Where are the electrons of Ag¹⁹⁺?

Ag¹⁹⁺ (nickel-like silver) has 28 electrons and a fixed nucleus, with H = Σᵢ(−½∇ᵢ² − 47/rᵢ) + W (continuum, nonrelativistic, atomic units), where W sums 1/rᵢⱼ over 378 pairs. Let n count the electrons within R of the nucleus. Bound ⟨n⟩ in an exact ground state, of energy E, for R = 0.045, 0.17, 0.27 and 0.6 bohr.

Bounds are rounded outwards (lower ones down, upper ones up). The gap and percentages come from the printed numbers.

The Hartree–Fock determinant [Ar] 3d¹⁰ ¹S gives E ≤ −5052. So for any number t, a lower bound L on H + tn gives, in the ground state, t⟨n⟩ ≥ L − E ≥ L + 5052. Smearing the 28 electrons to Gaussians of width s lowers their repulsion, and their difference from a screening charge (charges q shaped like exp(−r²/a²)) has a positive Coulomb energy. Dropping that square gives Onsager's inequality W ≥ Σᵢu(rᵢ) − D, with u(r) = maxₛ[Σq erf(r/√(a² + s²))/r − 1/(√(2π)s)] and D = ΣΣqq′/√(π(a² + a′²)). That leaves independent electrons, whose lowest levels we add up. At t = 0, (q, a) = (1.6, 0.031), (5.6, 0.09), (10.2, 0.23), (10.5, 0.37) gives D ≤ 1420.51 (the unrounded sum of self-energies near 32.9, 139, 180, 119 and cross terms near 106, 79.3, 51.1, 261, 174, 277). At a few radii, with one term for each Gaussian and the smeared electron's self-energy last, adding the terms as rounded:

r | best s | u(r) | screened charge 47 − ru
0.02 | 0.023 | 43 + 67 + 50 + 32 − 17 = 175 | 43.5
0.05 | 0.032 | 28.4 + 60.6 + 48.8 + 31.7 − 12.5 = 157.0 | 39.2
0.1 | 0.048 | 15.8 + 46.7 + 46.2 + 31.0 − 8.3 = 131.4 | 33.9
0.2 | 0.079 | 8.0 + 27.5 + 38.5 + 28.6 − 5.0 = 97.6 | 27.5
0.5 | 0.18 | 3.20 + 11.20 + 20.08 + 19.20 − 2.22 = 51.46 | 21.3
1 | 0.43 | 1.60 + 5.59 + 10.16 + 10.37 − 0.93 = 26.79 | 20.2

Lower bounds on the filled levels of −½∇² − 47/r + u are 1s² −937.41, 2s² −155.13, 2p⁶ −146.95, 3s² −44.67, 3p⁶ −41.21, 3d¹⁰ −34.64, so E ≥ −3749.78 − 1420.51 ≥ −5171. That gap, 119 or 2.4% of the upper bound's size, gets divided by t, so t can't be small, while a large t distorts the atom.

The term tn is a barrier of radius R for t > 0, which bounds the count from below, and a well for t < 0, which bounds it from above. The screening is refitted each time. The table has the best t tried from a round series, and, if that gives information, a smaller and a larger one.

R | t | L | count
0.045 | 200 | −4782 | ≥ 1.3
0.045 | 500 | −4265 | ≥ 1.5
0.045 | 1000 | −3632 | ≥ 1.4
0.045 | −200 | −5599 | ≤ 2.8
0.045 | −500 | −6335 | ≤ 2.6
0.045 | −1000 | −7949 | ≤ 2.9
0.17 | 50 | −4690 | ≥ 7.2
0.17 | 100 | −4266 | ≥ 7.8
0.17 | 200 | −3671 | ≥ 6.9
0.17 | −30 | −5487 | ≤ 14.5
0.17 | −70 | −5952 | ≤ 12.9
0.17 | −150 | −7077 | ≤ 13.5
0.27 | 30 | −4746 | ≥ 10.2
0.27 | 70 | −4271 | ≥ 11.1
0.27 | 150 | −3448 | ≥ 10.6
0.27 | −20 | −5504 | ≤ 22.6
0.27 | −50 | −6081 | ≤ 20.6
0.27 | −100 | −7194 | ≤ 21.5
0.6 | 15 | −4771 | ≥ 18.7
0.6 | 30 | −4417 | ≥ 21.1
0.6 | 70 | −3868 | ≥ 16.9
0.6 | −700 | −24731 | ≤ 28.2 (no information)

For the barrier of height 500 and radius 0.045, (q, a) = (1.4, 0.036), (5.5, 0.099), (10.3, 0.23), (10.7, 0.38) gives D ≤ 1348.85 and, per electron, the lower bounds 1s² −592.39, 2p⁶ −134.06, 2s² −129.87, 3s² −40.12, 3p⁶ −38.63, 3d¹⁰ −35.48, so H + tn ≥ −2915.70 − 1348.85 ≥ −4265. Hence ⟨n⟩ ≥ (−4265 + 5052)/500 ≥ 1.5.

For the well of depth 500 and radius 0.045, (q, a) = (2, 0.029), (5.5, 0.076), (10, 0.22), (10.5, 0.36) gives D ≤ 1561.80 and, per electron, the lower bounds 1s² −1331.03, 2p⁶ −178.36, 2s² −167.94, 3s² −46.64, 3p⁶ −46.62, 3d¹⁰ −33.12, so H + tn ≥ −4772.30 − 1561.80 ≥ −6335. Hence ⟨n⟩ ≤ (−6335 + 5052)/(−500) ≤ 2.6.

Taking the best rows, and that the count lies between 0 and 28:

R | subshells with ⟨r⟩ < R | determinant's count | certified count | enclosed charge 47 − ⟨n⟩
0.045 | 1s | 2.0 | 1.5 to 2.6 | 44.4 to 45.5
0.17 | 1s 2s 2p | 10.0 | 7.8 to 12.9 | 34.1 to 39.2
0.27 | 1s 2s 2p | 15.2 | 11.1 to 20.6 | 26.4 to 35.9
0.6 | 1s 2s 2p 3s 3p 3d | 27.0 | 21.1 to 28.0 | 19.0 to 25.9

The intervals span 55%, 51%, 63% and 26% of the determinant's counts. On average at most 6.9 electrons lie beyond 0.6 bohr.